Two-electron density-matrix bounds for nitrosomethane (CH₃NO), (6e, 6o)

The model geometry is Cs, with these bond lengths in Å: C–N 1.44; N–O 1.21; C–H1, C–H2 1.09; C–H3 1.09. Angles: O–N–C 117°, H3–C–N 114°, H1–C–N 107°. Dihedrals: H1–C–N–O −123°, H3–C–N–O 0°. H is the Coulomb Hamiltonian of 6 electrons in the 6 natural orbitals of a ¹A′ CASSCF/cc-pVDZ solution, with 9 inner orbitals (8 a′, 1 a″) kept full. This finite model is defined by its integrals in double precision, and its lower bounds say nothing about the continuum.

Orbitals (Cs labels; main atomic weights):
1 (a′): σ(C–H3); C 2p 45%, H3 1s 43%
2 (a′): σ(N–O); O 2p 55%, N 2p 39%
3 (a″): π(N–O); O 2p 59%, N 2p 40%
4 (a″): π*(N–O); N 2p 56%, O 2p 40%
5 (a′): σ*(N–O); N 2p 35%, O 2p 31%
6 (a′): σ*(C–H3); H3 1s 53%, C 2p 29%

The determinant Φ with occupations |222000⟩ lies at −168.8387 hartree. E is H's lowest singlet eigenvalue, in millihartree (mEh) from there, and −E will be called the correlation energy. How closely does each positivity condition bound E, and what does it forbid?

Energy bounds are rounded outwards (lower ones down, upper ones up). The gaps and percentages that follow come from the printed numbers, and are rounded down where marked ≥.

⟨H⟩ is linear in the one- and two-electron density matrices (the moments), so its minimum under conditions that every state obeys is a lower bound, here certified in interval arithmetic. The minimizing moments are called the optimum. With annihilators a, occupations n = a†a and their total N, ⟨B†B⟩ ≥ 0 for any linear combination B of monomials aa (D), a†a† (Q) or a†a (G). For aaa (T1) or a†aa (T2), the three-electron terms cancel in ⟨B†B + BB†⟩ ≥ 0. The moments are spin-invariant, and obey the sum rules ⟨X(N − 6)⟩ = ⟨XS_z⟩ = 0 for X = 1 or a†a. So the 6 electrons form 6 singlet and 9 triplet pairs, as do the 6 holes. The 204 distinct moments fill blocks of these sizes.
operators | A′ | A″
D, Q, spin 0 | 13 | 8
D, Q, spin 1 | 7 | 8
G, spin 0 | 20 | 16
G, spin 1 | 20 | 16
T1, spin 1/2 | 36 | 34
T1, spin 3/2 | 8 | 12
T2, spin 1/2 | 112 | 104
T2, spin 3/2 | 44 | 46

H couples Φ by V = 203 mEh to a function with occupations |220200⟩ that lies Δ = 806 above it, so those two alone reach about Δ/2 − √(V² + Δ²/4) = −48. Full CI (95 ¹A′ functions) gives a state Ψ with the leading weights |222000⟩ 0.935, |220200⟩ 0.036, |211110⟩ 0.014, |022002⟩ 0.0077, |202020⟩ 0.0054, |200220⟩ 0.00077 and occupations 1.983, 1.973, 1.911, 0.089, 0.028, 0.017. Ψ proves E ≤ −111.6609 and is numerically exact, so a lower bound's gap to that is its own slack. Among cheaper upper bounds, CISD (31 functions) gives −107.3, CISDT (64 functions) gives −107.4 and CISDTQ (89 functions) gives −111.621.

In the ladder, Pauli caps each spin orbital at one electron. An eigenvalue is the least value of a condition's mean square over B with coefficients of norm 1, and the last column has those below −10⁻⁵ of the next two conditions, at each optimum.
conditions | E ≥ | gap | gap over −E | seconds | eigenvalues
D | −2771 | 2659.3391 | 2382% | 0.06 | Q −2.0, G −6.0
D+Pauli | −1664 | 1552.3391 | 1390% | 0.06 | Q −1.0, G −3.7
DQ | −363 | 251.3391 | 225% | 0.09 | G −0.71, T1 −0.20
DG | −116.05 | 4.3891 | 3.9% | 0.1 | Q −0.019, T1 −0.015
DQG | −114.57 | 2.9091 | 2.6% | 0.2 | T1 −0.0030, T2 −0.0050
DQG+T1 | −113.036 | 1.3751 | 1.2% | 0.3 | T2 −0.0017
DQG+T2 | −111.8232 | 0.1623 | 0.15% | 1.0 | –
DQG+T1+T2 | −111.8230 | 0.1621 | 0.15% | 1.3 | –

D alone lets orbital 1 [σ(C–H3)] hold 3.00 electrons, and Pauli closes 42% of the D gap.

The D+Pauli optimum violates Q, for example on orbital 1 [σ(C–H3)]. For B = a†₁↑a†₁↓, B†B = (1−n₁↑)(1−n₁↓) = 1 − n₁↑ − n₁↓ + n₁↑n₁↓ has the mean 0.008 in Ψ, but −0.958 in that optimum. In all, Q closes 84% of the D+Pauli gap. Imposing this inequality alone gives E ≥ −1080, or 45% of the gain from Q.

The DQ optimum violates G, for example on orbitals 2 [σ(N–O)], 3 [π(N–O)], 4 [π*(N–O)] and 5 [σ*(N–O)]. Take B₁ = a†₄↑a₃↑, B₂ = a†₃↓a₄↓ and B₃ = a†₂↑a₅↑.
rounded mean of | Ψ | DQ
B₁†B₁ = n₃↑(1−n₄↑) = n₃↑ − n₃↑n₄↑ | 0.955 | 0.914
B₂†B₂ = (1−n₃↓)n₄↓ = n₄↓ − n₃↓n₄↓ | 0.044 | 0.086
B₃†B₃ = (1−n₂↑)n₅↑ = n₅↑ − n₂↑n₅↑ | 0.013 | 0.086
B₁†B₂ = a†₃↑a₄↑a†₃↓a₄↓ = a†₃↑a†₃↓a₄↓a₄↑ | −0.187 | −0.311
B₁†B₃ = a†₃↑a₄↑a†₂↑a₅↑ = −a†₂↑a†₃↑a₅↑a₄↑ | −0.045 | −0.278
B₂†B₃ = a†₄↓a₃↓a†₂↑a₅↑ = −a†₂↑a†₄↓a₅↑a₃↓ | 0.012 | 0.000
For B = B₁ + 2B₂ + 2B₃, the last column gives ⟨B†B⟩ = 0.914 + 4×0.086 + 4×0.086 − 4×0.311 − 4×0.278 + 8×0.000 = −0.754, against 0.351 in Ψ. In all, G closes 99% of the DQ gap. Imposing this 3×3 block alone gives E ≥ −318, or 18% of the gain from G. All of G on these 4 orbitals gives E ≥ −162.1, or 81% of that gain.

The DG optimum violates Q, for example on orbitals 2 [σ(N–O)], 3 [π(N–O)] and 4 [π*(N–O)]. Take B₁ = a†₄↑a†₄↓, B₂ = a†₃↑a†₃↓ and B₃ = a†₂↑a†₂↓.
rounded mean of | Ψ | DG
B₁†B₁ = (1−n₄↑)(1−n₄↓) = 1 − n₄↑ − n₄↓ + n₄↑n₄↓ | 0.948 | 0.947
B₂†B₂ = (1−n₃↑)(1−n₃↓) = 1 − n₃↑ − n₃↓ + n₃↑n₃↓ | 0.037 | 0.041
B₃†B₃ = (1−n₂↑)(1−n₂↓) = 1 − n₂↑ − n₂↓ + n₂↑n₂↓ | 0.006 | 0.007
B₁†B₂ = a₄↓a₄↑a†₃↑a†₃↓ = a†₃↑a†₃↓a₄↓a₄↑ | −0.187 | −0.197
B₁†B₃ = a₄↓a₄↑a†₂↑a†₂↓ = a†₂↑a†₂↓a₄↓a₄↑ | −0.013 | −0.033
B₂†B₃ = a₃↓a₃↑a†₂↑a†₂↓ = a†₂↑a†₂↓a₃↓a₃↑ | 0.004 | −0.002
For B = B₁ + 4B₂ + 3B₃, the last column gives ⟨B†B⟩ = 0.947 + 16×0.041 + 9×0.007 − 8×0.197 − 6×0.033 − 24×0.002 = −0.156, against 0.116 in Ψ. In all, Q closes 34% of the DG gap. Imposing this 3×3 block alone gives E ≥ −115.64, or 28% of the gain from Q. All of Q on these 3 orbitals gives E ≥ −115.58, or 32% of that gain.

The DQG optimum violates T1, for example on orbitals 3 [π(N–O)], 4 [π*(N–O)] and 5 [σ*(N–O)]. Take B₁ = a₅↑a₄↑a₃↓ and B₂ = a₅↓a₄↑a₃↑ (braces are anticommutators).
rounded mean of | Ψ | DQG
{B₁†, B₁} = n₃↓n₄↑n₅↑ + (1−n₃↓)(1−n₄↑)(1−n₅↑) = 1 − n₃↓ − n₄↑ − n₅↑ + n₃↓n₄↑ + n₃↓n₅↑ + n₄↑n₅↑ | 0.0042 | 0.0025
{B₂†, B₂} = n₃↑n₄↑n₅↓ + (1−n₃↑)(1−n₄↑)(1−n₅↓) | 0.0010 | 0.0004
{B₁†, B₂} = [n₄↑ + (1−n₄↑)]a†₃↓a†₅↑a₅↓a₃↑ = a†₃↓a†₅↑a₅↓a₃↑ | 0.0020 | 0.0024
In the last column the cross term's size exceeds the Cauchy–Schwarz limit √(0.0025×0.0004) = 0.0010. For B = B₁ − B₂, ⟨B†B + BB†⟩ = 0.0025 + 0.0004 − 2×0.0024 = −0.0019, against 0.0012 in Ψ. In all, T1 closes 53% of the DQG gap. Imposing this 2×2 block alone gives E ≥ −114.49, or 5.2% of the gain from T1. All of T1 on these 3 orbitals gives E ≥ −114.40, or 11% of that gain.

The DQG optimum violates T2, for example on orbitals 2 [σ(N–O)], 3 [π(N–O)], 4 [π*(N–O)] and 5 [σ*(N–O)]. Take B₁ = a†₅↓a₄↓a₄↑ and B₂ = a†₂↓a₄↓a₃↑.
rounded mean of | Ψ | DQG
{B₁†, B₁} = n₄↑n₄↓(1−n₅↓) + (1−n₄↑)(1−n₄↓)n₅↓ = n₅↓ + n₄↑n₄↓ − n₄↑n₅↓ − n₄↓n₅↓ | 0.0422 | 0.0463
{B₂†, B₂} = (1−n₂↓)n₃↑n₄↓ + n₂↓(1−n₃↑)(1−n₄↓) | 0.0046 | 0.0026
{B₁†, B₂} = [n₄↓ + (1−n₄↓)]a†₂↓a†₄↑a₅↓a₃↑ = a†₂↓a†₄↑a₅↓a₃↑ | −0.0120 | −0.0131
In the last column the cross term's size exceeds the Cauchy–Schwarz limit √(0.0463×0.0026) = 0.0110. For B = B₁ + 3B₂, ⟨B†B + BB†⟩ = 0.0463 + 9×0.0026 − 6×0.0131 = −0.0089, against 0.0116 in Ψ. In all, T2 closes 94% of the DQG gap. Imposing this 2×2 block alone gives E ≥ −114.45, or 4.4% of the gain from T2. All of T2 on these 4 orbitals gives E ≥ −113.418, or 42% of that gain.

T2 closes 88% of the DQG+T1 gap. Its eigenvalue −0.0017 at that optimum belongs to B = 0.55 n₆↑a₁↑ + 0.52 n₆↓a₁↑ − 0.37 n₁↓a₁↑ + 0.23 a†₃↑a₄↑a₁↑ + 0.23 a†₃↓a₄↓a₁↑ + …

The optima's moments, here and above, are uncertified. In this selection, n with no arrow counts both spins, and S is an orbital's spin.
rounded mean of | Ψ | DQG+T1+T2 | DQG+T1 | DQG | DQ
n₁ | 1.983 | 1.983 | 1.983 | 1.982 | 1.923
n₂ | 1.973 | 1.972 | 1.971 | 1.970 | 1.828
n₃ | 1.911 | 1.911 | 1.911 | 1.905 | 1.827
n₄ | 0.089 | 0.089 | 0.089 | 0.096 | 0.173
n₅ | 0.028 | 0.028 | 0.029 | 0.029 | 0.172
n₆ | 0.017 | 0.017 | 0.017 | 0.017 | 0.077
a†₄↑a†₄↓a₃↓a₃↑ | −0.187 | −0.187 | −0.187 | −0.195 | −0.311
a†₆↑a†₆↓a₁↓a₁↑ | −0.090 | −0.090 | −0.090 | −0.090 | −0.126
a†₅↑a†₅↓a₂↓a₂↑ | −0.077 | −0.078 | −0.078 | −0.083 | −0.224
S₃·S₄ | −0.009 | −0.009 | −0.010 | −0.008 | −0.001
S₂·S₅ | −0.009 | −0.009 | −0.010 | −0.010 | 0.000

So −111.8230 ≤ E ≤ −111.6609. CISD provably holds at least 107.3/114.57 ≥ 93.6% of the correlation energy by DQG, and 107.3/111.8230 ≥ 95.9% by DQG+T1+T2.